The Hartree–Fock weight in thiocyanate, from energy moments

Thiocyanate, NCS⁻, is linear, in the order N–C–S along z. It has N–C = 1.18 Å and C–S = 1.66 Å. Ĥ is the Coulomb Hamiltonian of 16 electrons (14 more are frozen) in 11 orbitals: 6σ² 7σ² 8σ² 9σ² 2π⁴ 3π⁴ of Hartree–Fock (RHF) in aug-cc-pVDZ, and the lowest 3 of the 4 virtual combinations closest to the STO-3G space. Its rounded integrals define a finite-basis problem, not the continuum one. Energies are in mEh, with totals counted from E(RHF) = −489.914 Eh. The Fock levels are 6σ −1006 (55% on N), 7σ −779 (62% on S), 8σ −412 (45% on S), 9σ −335 (56% on N), 2π −302 (46% on C), 3π −141 (76% on S), 4π 524 (54% on C) and 10σ 611 (55% on S). Percentages are uncertified weights of orbitals on atoms and, below, of vectors in excitations i → a of the RHF determinant (only the largest are listed).

ψ is the lowest of 2377 ¹A₁ states (in C₂v), with energy E₀. Bound w = |⟨Φ|ψ⟩|², for the RHF determinant Φ, from its Lanczos coefficients a_k (diagonal) and b_k, which encode its energy moments, and a sharp floor under the second level. Bounds are rounded outwards. Widths are taken from the printed bounds; other table entries, intermediate steps and diagnostics use unrounded values.

As exceptions, (V/D)², the share of the variance and the share of the slack come from the printed numbers.

The second ¹A₁ level (83% 3π → 4π), rounded down, is β = 241. A verified Cholesky factorization of Ĥ − β plus a rank-one term proves that only ψ lies below it (this step needs the whole matrix, and is not timed below). So w is Φ's whole weight below 241. These are the heaviest excitations in ψ, each with the norm V and mean energy D of its part of ĤΦ, and the first-order weight (V/D)² (all uncertified):
excitation | coupling V | energy D | (V/D)² | weight in ψ
2π² → 4π² | 238 | 1328 | 0.032 | 0.026
2π 3π → 4π² | 136 | 1292 | 0.011 | 0.012
3π² → 4π² | 121 | 1235 | 0.0096 | 0.0096
8σ 2π → 4π 10σ | 114 | 1497 | 0.0058 | 0.0049
9σ 3π → 4π 10σ | 88 | 1156 | 0.0058 | 0.0047

Their V² make up 72% of the variance, b₁² = 392.87². With a₁ = 0, Cantelli's inequality gives w ≥ 241²/(241² + 392.87²) ≈ 0.273. Next, a₂ = 1588.59, so the Ritz values are 794.295 ∓ √(794.295² + 392.87²) = −91.85 and 1680.44. As E₀ is below the first, averaging (Ĥ − 1680.44)² in Φ gives w ≤ (392.87² + 1680.44²)/1772.29² ≈ 0.949 (Gauss). For the other side, the pivots of the Lanczos matrix minus β start from d₁ = −241, with d₂ = 1588.59 − 241 + 392.87²/241 = 1988.0. Closing the chain with a* = β + b₂²/d₂ = 241 + 713.75²/1988.0 = 497.3 makes β an eigenvalue, with the levels −158.9, 241 and 2003.8 (Gauss–Radau) and the lowest eigenvector (1, −0.4045, 0.4400). No spectrum with these moments has less weight below β (Chebyshev–Markov–Stieltjes), so w ≥ 1/(1 + 0.4045² + 0.4400²) ≈ 0.736.

Repeating this for 10 steps (22 ms to find a_k and b_k), the lowest levels also enclose E₀ (Lehmann, Ritz). The last column uses the uncertified w = 0.92424:
k | a_k | b_k | d_k | a* | E₀ ≥ | E₀ ≤ | w ≥ | w ≤ | width/(1 − w)
1 | 0 | 393 | −241 | −399 | −640.5 | 0 | 0.273 | 1 | 9.6
2 | 1589 | 714 | 1988 | 497 | −159.0 | −91.8 | 0.736 | 0.949 | 2.8
3 | 2709 | 1198 | 2212 | 890 | −115.3 | −102.2 | 0.876 | 0.933 | 0.75
4 | 3434 | 1700 | 2543 | 1377 | −107.9 | −104.2 | 0.909 | 0.929 | 0.26
5 | 3868 | 1803 | 2491 | 1546 | −106.1 | −104.8 | 0.9192 | 0.9264 | 0.095
6 | 3581 | 1804 | 2035 | 1840 | −105.58 | −105.10 | 0.9220 | 0.9253 | 0.044
7 | 4126 | 1764 | 2286 | 1602 | −105.39 | −105.21 | 0.9233 | 0.9248 | 0.020
8 | 3889 | 1838 | 2287 | 1717 | −105.318 | −105.251 | 0.92388 | 0.92447 | 0.0078
9 | 4098 | 2038 | 2381 | 1986 | −105.293 | −105.265 | 0.92409 | 0.92437 | 0.0037
10 | 4050 | 1908 | 2064 | 2006 | −105.285 | −105.273 | 0.92418 | 0.92431 | 0.0017

At k = 3, 85% of the slack is in the lower bound, whose spectrum puts 0.070 at 241. The true second level has no weight, and the heaviest excited levels have 0.0046 at 669 (48% 2π² → 4π²), 0.0042 at 1167 (13% 8σ² → 10σ²) and 0.0073 at 1219 (14% 2π 3π² → 4π 10σ²), uncertified. Lowering β to 68 or −36 would leave w ≥ 0.765 or 0.395. Knowing E₀ = −105.28 would give Eckart's w ≥ 241/346.28 ≈ 0.695, and Gordon's w ≤ 1/(1 + (105.28/392.87)²) < 0.934, and then [0.897, 0.927] at k = 2, [0.9189, 0.9253] at k = 3 and [0.9226, 0.9247] at k = 4.

Varying C–S, with new orbitals each time:
C–S | b₁ | a₂ | b₂ | β | w ≥ (Cantelli) | w at k = 2 | w later | heaviest excitation
1.40 Å | 397 | 1797 | 818 | 259 | 0.298 | [0.745, 0.958] | [0.9334, 0.9360] at k = 6 | 2.2% 3π² → 4π²
1.66 Å | 393 | 1589 | 714 | 241 | 0.273 | [0.736, 0.949] | [0.9220, 0.9253] at k = 6 | 2.6% 2π² → 4π²
1.90 Å | 388 | 1471 | 665 | 231 | 0.261 | [0.728, 0.943] | [0.9107, 0.9151] at k = 6 | 3.7% 2π² → 4π²
2.20 Å | 380 | 1404 | 639 | 209 | 0.232 | [0.710, 0.940] | [0.9009, 0.9040] at k = 7 | 4.4% 2π² → 4π²
2.70 Å | 363 | 1376 | 594 | 78 | 0.044 | [0.510, 0.943] | [0.8981, 0.9014] at k = 9 | 4.4% 2π² → 4π²

So w falls at each step up to 2.20 Å.